A rational local energy for a quartic-plus-sextic potential in three dimensions

(a) A particle in three dimensions has H = −∇² + V with V = r⁶/4 + r⁴/2 (ħ²/2m = 1). E₀ is its lowest energy with angular momentum ℓ = 1. Bound E₀ by Barta's inequality, with a polynomial factor in the positive function, and by a trial state.
(b) As in (a), with V = r⁶/4 + 2r⁴.
(c) As in (a), with V = r⁶/4 + 4r⁴.

Bounds are rounded outwards (lower ones down, upper ones up). Gaps and percentages come from the rounded numbers as printed.

(a) Writing ψ = rYf(r), with Y a spherical harmonic, makes f a radial function in 5 dimensions, with ∇²f = f″ + 4f′/r and weight r⁴.

If f > 0 and U = Hf/f, the energy of any gf is ∫f²(g′² + Ug²) with the same weight, so E₀ ≥ inf U.

Take f = φ = e^(−3r²/4). Then
  f′/φ = −3r/2
  ∇²f/φ = 9r²/4 − 15/2
  U = r⁶/4 + r⁴/2 − 9r²/4 + 15/2
  U − 95/16 = r⁶/4 + r⁴/2 − 9r²/4 + 25/16 = (1/4)r²(r² − 1)² + (r² − 5/4)² ≥ 0
so E₀ ≥ 95/16 > 5.937.

Take f = (1 + r²/2)φ with φ = e^(−7r²/6). Then
  f′/φ = −7r³/6 − 4r/3
  ∇²f/φ = 49r⁴/18 − 91r²/18 − 20/3
  U = (r⁸/8 + r⁶/2 − 20r⁴/9 + 91r²/18 + 20/3)/(1 + r²/2)
  (r² + 2)(U − 105/16) = r⁸/4 + r⁶ − 40r⁴/9 + 511r²/144 + 5/24 = (r² − 3/2)²(r⁴/4 + 551r²/324 + 5/54) + 4r⁶/81 + r⁴/432 ≥ 0
so E₀ ≥ 105/16 > 6.562.

Take f = (1 + 23r²/30 + 2r⁴/5)φ with φ = e^(−19r²/12). Then
  f′/φ = −19r⁵/15 − 149r³/180 − 49r/30
  ∇²f/φ = 361r⁶/90 − 9481r⁴/1080 − 28r²/45 − 49/6
  U = (r¹⁰/10 + 47r⁸/120 − 152r⁶/45 + 10021r⁴/1080 + 28r²/45 + 49/6)/(1 + 23r²/30 + 2r⁴/5)
  (12r⁴ + 23r² + 30)(U − 139/20) = 3r¹⁰ + 47r⁸/4 − 304r⁶/3 + 35093r⁴/180 − 8471r²/60 + 73/2 = (r² − 2/3)²[3r²(r² − 2)² + (111/4)(r² − 562/333)² + 643/19980] + 293r²/540 + 1099/810 ≥ 0
so E₀ ≥ 139/20 = 6.95.

Upper bound. The mean energy of any trial state is at least E₀. The state f = e^(−ar²/2) has ⟨rⁿ⁺²⟩/⟨rⁿ⟩ = (n + 5)/(2a), and kinetic energy 5a/2. So ⟨H⟩ = 5a/2 + 315/(32a³) + 35/(8a²), which has a minimum near a = 2.09, and a = 2 gives E₀ ≤ 5 + 315/256 + 35/32 = 1875/256 < 7.325.

A more flexible state does better. Take f = (1 + 3r²/2)φ with φ = e^(−3r²/2), so that f′/φ = −9r³/2. Averaging over the normalized φ², ⟨rⁿ⁺²⟩/⟨rⁿ⟩ = (n + 5)/6, so ⟨r²⟩ = 5/6, ⟨r⁴⟩ = 35/36, ⟨r⁶⟩ = 35/24, ⟨r⁸⟩ = 385/144 and ⟨r¹⁰⟩ = 5005/864. Then
  norm = ⟨9r⁴/4 + 3r² + 1⟩ = 35/16 + 5/2 + 1 = 91/16
  kinetic = ⟨81r⁶/4⟩ = 945/32
  potential = ⟨9r¹⁰/16 + 15r⁸/8 + 7r⁶/4 + r⁴/2⟩ = 5005/1536 + 1925/384 + 245/96 + 35/72 = 52115/4608
and E₀ ≤ (945/32 + 52115/4608)/(91/16) = 26885/3744 < 7.181.

So 6.950 ≤ E₀ ≤ 7.181, a gap of 3.2% of the height above the bottom of the well. Numerically (uncertified) E₀ ≈ 7.1507. On the same scale the lower bounds 5.937, 6.562 and 6.950 miss it by 17%, 8.2% and 2.8%, and the upper bounds 7.325 and 7.181 by 2.4% and 0.42%.

(b) Take f = φ = e^(−5r²/4). Then
  f′/φ = −5r/2
  ∇²f/φ = 25r²/4 − 25/2
  U = r⁶/4 + 2r⁴ − 25r²/4 + 25/2
  U − 33/4 = r⁶/4 + 2r⁴ − 25r²/4 + 17/4 = (r² − 1)²(r²/4 + 1/4) + (9/4)(r² − 4/3)² ≥ 0
so E₀ ≥ 33/4 = 8.25.

Take f = (1 + 2r²/3)φ with φ = e^(−19r²/12). Then
  f′/φ = −19r³/9 − 11r/6
  ∇²f/φ = 361r⁴/54 − 323r²/36 − 55/6
  U = (r⁸/6 + 19r⁶/12 − 253r⁴/54 + 323r²/36 + 55/6)/(1 + 2r²/3)
  (2r² + 3)(U − 9) = r⁸/2 + 19r⁶/4 − 253r⁴/18 + 107r²/12 + 1/2 = r²(r² − 5/4)²(r²/2 + 6) + (47/288)(r² − 66/47)² + 67/376 ≥ 0
so E₀ ≥ 9.

Take f = (1 + 19r²/20 + 21r⁴/40)φ with φ = e^(−2r²). Then
  f′/φ = −21r⁵/10 − 17r³/10 − 21r/10
  ∇²f/φ = 42r⁶/5 − 121r⁴/10 − 7r²/2 − 21/2
  U = (21r¹⁰/160 + 103r⁸/80 − 25r⁶/4 + 141r⁴/10 + 7r²/2 + 21/2)/(1 + 19r²/20 + 21r⁴/40)
  (21r⁴ + 38r² + 40)(U − 75/8) = 21r¹⁰/4 + 103r⁸/2 − 250r⁶ + 2937r⁴/8 − 865r²/4 + 45 = (r² − 7/12)²[(r² − 4/3)²(21r²/4 + 541/8) + 4(r² − 2603/1536)² + 288967/589824] + 21667r²/27648 + 1277/82944 ≥ 0
so E₀ ≥ 75/8 = 9.375.

Upper bound. The state f = e^(−ar²/2) has ⟨rⁿ⁺²⟩/⟨rⁿ⟩ = (n + 5)/(2a), and kinetic energy 5a/2. So ⟨H⟩ = 5a/2 + 315/(32a³) + 35/(2a²), which has a minimum near a = 2.64, and a = 5/2 gives E₀ ≤ 25/4 + 63/100 + 14/5 = 242/25 = 9.68.

A more flexible state does better. Take f = (1 + r²)φ with φ = e^(−7r²/4), so that f′/φ = −7r³/2 − 3r/2. Averaging over the normalized φ², ⟨rⁿ⁺²⟩/⟨rⁿ⟩ = (n + 5)/7, so ⟨r²⟩ = 5/7, ⟨r⁴⟩ = 5/7, ⟨r⁶⟩ = 45/49, ⟨r⁸⟩ = 495/343 and ⟨r¹⁰⟩ = 6435/2401. Then
  norm = ⟨r⁴ + 2r² + 1⟩ = 5/7 + 10/7 + 1 = 22/7
  kinetic = ⟨49r⁶/4 + 21r⁴/2 + 9r²/4⟩ = 45/4 + 15/2 + 45/28 = 285/14
  potential = ⟨r¹⁰/4 + 5r⁸/2 + 17r⁶/4 + 2r⁴⟩ = 6435/9604 + 2475/686 + 765/196 + 10/7 = 46145/4802
and E₀ ≤ (285/14 + 46145/4802)/(22/7) = 35975/3773 < 9.535.

So 9.375 ≤ E₀ ≤ 9.535, a gap of 1.7% of the height above the bottom of the well. Numerically (uncertified) E₀ ≈ 9.5190. On the same scale the lower bounds 8.250, 9.000 and 9.375 miss it by 13%, 5.5% and 1.5%, and the upper bounds 9.680 and 9.535 by 1.7% and 0.17%.

(c) Take f = φ = e^(−3r²/2). Then
  f′/φ = −3r
  ∇²f/φ = 9r² − 15
  U = r⁶/4 + 4r⁴ − 9r² + 15
  U − 51/5 = r⁶/4 + 4r⁴ − 9r² + 24/5 = (r² − 1)²(r²/4 + 67/16) + (5/16)(r² − 7/5)² ≥ 0
so E₀ ≥ 51/5 = 10.2.

Take f = (1 + 3r²/4)φ with φ = e^(−15r²/8). Then
  f′/φ = −45r³/16 − 9r/4
  ∇²f/φ = 675r⁴/64 − 45r²/4 − 45/4
  U = (3r⁸/16 + 13r⁶/4 − 419r⁴/64 + 45r²/4 + 45/4)/(1 + 3r²/4)
  (3r² + 4)(U − 11) = 3r⁸/4 + 13r⁶ − 419r⁴/16 + 12r² + 1 = (r² − 1)²(3r⁴/4 + 14r² + 1) + r⁶/2 + r⁴/16 ≥ 0
so E₀ ≥ 11.

Take f = (1 + 23r²/20 + 7r⁴/10)φ with φ = e^(−12r²/5). Then
  f′/φ = −84r⁵/25 − 68r³/25 − 5r/2
  ∇²f/φ = 2016r⁶/125 − 2148r⁴/125 − 176r²/25 − 25/2
  U = (7r¹⁰/40 + 247r⁸/80 − 5639r⁶/500 + 2648r⁴/125 + 176r²/25 + 25/2)/(1 + 23r²/20 + 7r⁴/10)
  (14r⁴ + 23r² + 20)(U − 343/30) = 7r¹⁰/2 + 247r⁸/4 − 5639r⁶/25 + 19771r⁴/75 − 733r²/6 + 64/3 = (r² − 5/4)²[(7/2)r²(r² − 1/2)² + 74(r² − 2/5)² + 2837r²/800 + 3217/4800] + 4(r² − 2/3)² + 87r²/2560 + 77/9216 ≥ 0
so E₀ ≥ 343/30 > 11.43.

Upper bound. The state f = e^(−ar²/2) has ⟨rⁿ⁺²⟩/⟨rⁿ⟩ = (n + 5)/(2a), and kinetic energy 5a/2. So ⟨H⟩ = 5a/2 + 315/(32a³) + 35/a², which has a minimum near a = 3.17, and a = 3 gives E₀ ≤ 15/2 + 35/96 + 35/9 = 3385/288 < 11.76.

So 11.43 ≤ E₀ ≤ 11.76, a gap of 2.8% of the height above the bottom of the well. Numerically (uncertified) E₀ ≈ 11.589. On the same scale the lower bounds 10.20, 11.00 and 11.43 miss it by 12%, 5.1% and 1.4%, and the upper by 1.5%.